Delsarte–Yudin bounds for 52 particles on the sphere S² with the flat-topped repulsion exp(−(r/1.2)⁴)

N = 52 classical particles lie on the unit sphere in ℝ³, and r is the chord between two. The energy E sums exp(−(r/1.2)⁴) over all 1326 pairs, and E₀ is its minimum. Particles may coincide.

Bounds are rounded outwards (lower ones down, upper ones up). Gaps and the slack on the trial come from the printed bounds.

Write exp(−(r/1.2)⁴) as f(t), with t = x·y = 1 − r²/2. The zonal polynomials of S² are P₁ = t, P₂ = (3t² − 1)/2, P₃ = (5t³ − 3t)/2, P₄ = (35t⁴ − 30t² + 3)/8, P₅ = (63t⁵ − 70t³ + 15t)/8, … By the addition theorem, each structure factor S_k = 1 + (1/26) Σ_pairs P_k(t) is a sum of squares. For h = Σ c_k P_k,
E = 1352 c₀ − 26 h(1) + Σ_pairs (f − h) + 26 Σ_(k≥1) c_k S_k,
so E₀ ≥ 1352 c₀ − 26 h(1) if h ≤ f and c₁, c₂, … ≥ 0. Numerically f = 0.319 + 0.568 P₁ + 0.271 P₂ − 0.0438 P₃ − 0.0971 P₄ − 0.0309 P₅ + 0.00637 P₆ + … The negative P₃ term rules out h = f.

Linear programs find h, and interval arithmetic proves h ≤ f. The dual optimum (uncertified) gives a particle w partners at each contact point t, and its first negative S_k shows the least degree worth trying next.
degree | t (w) with w ≥ 0.01 | f(t) | lower bound | next S_k ≤ −0.002 (k ≤ 30) | seconds
1 | −0.02 (51) | 0.134 | 178 | S₂ = −24 | 0.05
2 | −1 (7.3), −0.075 (34.9), 1 (8.9) | 0.0004, 0.108, 1 | 328.40 | S₅ = −2.2 | 0.02
5 | −0.984 (7.8), −0.057 (34.5), 1 (8.7) | 0.001, 0.116, 1 | 329.21 | – | 0.05

The best of 300 descents puts the particles on 6 sites, to within r = 0.02: 4 sites holding 9 and 2 sites holding 8. Pairs of sites lie at t = −1.000 (×2), −0.999 (×1), −0.029 (×1), −0.015 (×4), −0.001 (×2), 0.016 (×4), 0.030 (×1). Its S_k start 0.0085, 0.019, 0.12, 30, 0.053, 6.5. Its verified energy gives 329.21 ≤ E₀ ≤ 330.72. Random positions average 423.01, so the correlation energy (the amount that the upper bound saves) is 92.29. Relative to the correlation energy, the gap is 165% at degree 1, 2.5% at 2 and 1.6% at 5.

A short certificate is exactly
h = 0.26269 + 0.4833 P₁ + 0.2374 P₂ + 0.0166 P₅,
with h ≤ f proved on 13 subintervals. It has h(1) = 0.99999 against f(1) = 1, so E₀ ≥ 329.15. Its slack on the trial is 1.57. From unrounded values, the S_k supply 15.8% of that, including S₁ (6.9%) and S₂ (7.4%). The table shares out the rest, assigning the trial's pairs to the nearest local minimum of f − h.
t | P₁, P₂, P₅ | f | h | pairs | share of slack
−0.983 | −0.983, 0.949, −0.76 | 0.00051 | 0.00039 | 225 | 3.6%
−0.057 | −0.057, −0.495, −0.105 | 0.11588 | 0.11585 | 901 | 80.5%
1 | 1, 1, 1 | 1.00000 | 0.99999 | 200 | 0.1%

The same h gives E₀ ≥ 0.131345N² − 0.499995N for every N.
N | lower | trial's sites × occupancy | upper
50 | 303.36 | 2×9 + 4×8 | 304.84
51 | 316.12 | 3×9 + 3×8 | 317.63
52 | 329.15 | 4×9 + 2×8 | 330.72
53 | 342.44 | 5×9 + 1×8 | 343.95
54 | 356.00 | 6×9 | 357.34

Must particles come close? If all pairs have r ≥ r₀, h ≤ f is only needed there, and degree 30 gives E ≥ 329.27 for r₀ = 0.02, E ≥ 329.61 for r₀ = 0.05 and E ≥ 332.95 for r₀ = 0.1. The last exceeds the upper bound, so every ground state has a pair with r < 0.1.